He⁺ in a spherical cavity with a harmonic potential and a Robin wall: local-energy bounds

In atomic units, H = −½∇² − 2/r + 0.125r² acts in the 3D continuum region r < 2, with ∂ψ/∂r = 0.25ψ at r = 2. Bound E, the lowest level with ℓ = 1, from both sides. Levels are counted within that sector.

Bounds are rounded outwards (lower ones down, upper ones up). Gaps come from the printed numbers.

Put r = 2x and write the radial function as r f(x). On 0 < x < 1,
  Hf = [−x f″ − 4f′ − (8 − 4x³)f]/(8x).
The boundary condition is f′(1) = −½f(1). If f > 0 inside, E lies between the extremes of the local energy e = Hf/f (Barta). For e to stay finite, f needs f′(0) = −2f(0) (the cusp).

For f = a₀ + a₁x + a₂x² that means 2a₀ + a₁ = 0 and a₀ + 3a₁ + 5a₂ = 0, so f = 1 − 2x + x². It has a multiple zero at an end, and gives no two-sided bound.

Degree 4 allows:
  f = 9 − 18x + 19x² − 11x³ + 3x⁴,
  f′ = −18 + 38x − 33x² + 12x³,
  f″ = 38 − 66x + 36x²,
  8x·Hf = −46x + 46x² + 40x³ − 96x⁴ + 76x⁵ − 44x⁶ + 12x⁷,
  e = (−23 + 23x + 20x² − 48x³ + 38x⁴ − 22x⁵ + 6x⁶)/(36 − 72x + 76x² − 44x³ + 12x⁴).
Expand both polynomials in x^j(1 − x)^(6 − j):
j | numerator | denominator | ratio
0 | −23 | 36 | −0.639
1 | −115 | 144 | −0.799
2 | −210 | 256 | −0.820
3 | −198 | 260 | −0.762
4 | −101 | 156 | −0.647
5 | −33 | 52 | −0.635
6 | −6 | 8 | −0.750
The denominators are positive, so f has no other zero and e is a weighted mean of the ratios. Rows 2 and 5, rounded outwards, prove −0.821 ≤ E ≤ −0.634. Subdivision sharpens that to −0.767 ≤ E ≤ −0.638, with e least near x = 0.37.

Degree 6 does better:
  f = 55 − 110x + 119x² − 85x³ + 48x⁴ − 19x⁵ + 4x⁶,
  f′ = −110 + 238x − 255x² + 192x³ − 95x⁴ + 24x⁵,
  f″ = 238 − 510x + 576x² − 380x³ + 120x⁴,
  8x·Hf = −310x + 578x² − 444x³ − 64x⁴ + 412x⁵ − 372x⁶ + 192x⁷ − 76x⁸ + 16x⁹,
  e = (−155 + 289x − 222x² − 32x³ + 206x⁴ − 186x⁵ + 96x⁶ − 38x⁷ + 8x⁸)/(220 − 440x + 476x² − 340x³ + 192x⁴ − 76x⁵ + 16x⁶).
Expand both polynomials in x^j(1 − x)^(8 − j):
j | numerator | denominator | ratio
0 | −155 | 220 | −0.7045
1 | −951 | 1320 | −0.7205
2 | −2539 | 3556 | −0.7140
3 | −3975 | 5596 | −0.7103
4 | −4019 | 5632 | −0.7136
5 | −2687 | 3732 | −0.7200
6 | −1147 | 1600 | −0.7169
7 | −289 | 408 | −0.7083
8 | −34 | 48 | −0.7083
Rows 1 and 0 prove −0.7205 ≤ E ≤ −0.7045. Subdivision sharpens that to −0.7151 ≤ E ≤ −0.7045, with e least near x = 0.65.

The next level in the sector is Δ ≈ 2.95 higher. Polynomials fitted to flatten e about a numerical solution's energy, checked exactly, give:
degree | lower | upper | gap/Δ | seconds
4 | −0.77 | −0.64 | 0.044 | 0.009
6 | −0.7137 | −0.7107 | 0.0010 | 0.01
8 | −0.712262 | −0.712220 | 1.4e-5 | 0.01
10 | −0.71224164 | −0.71224113 | 1.7e-7 | 0.02

At E ≈ −0.7122 the eigenfunction's series begins 1 − 2x + 2.17x² − 1.60x³ + 1.04x⁴ − 0.636x⁵, and f/55 begins 1 − 2x + 2.16x² − 1.55x³ + 0.873x⁴ − 0.345x⁵. The printed f of degree 6 has ⟨r⟩ ≈ 1.541, against 1.540 for the eigenfunction (both uncertified). Its bounds are 0.0036 Δ apart, while its mean energy is only 4.1e-7 Δ above E (from unrounded values).

Local-energy bounds on the lowest level at four values of ℓ:
ℓ | lower | upper
0 | −2.0340 | −2.0339
1 | −0.7123 | −0.7122
2 | 0.2274 | 0.2275
3 | 1.4049 | 1.4050
So E lies above the lowest level of ℓ = 0, and below every level of ℓ = 2 and 3.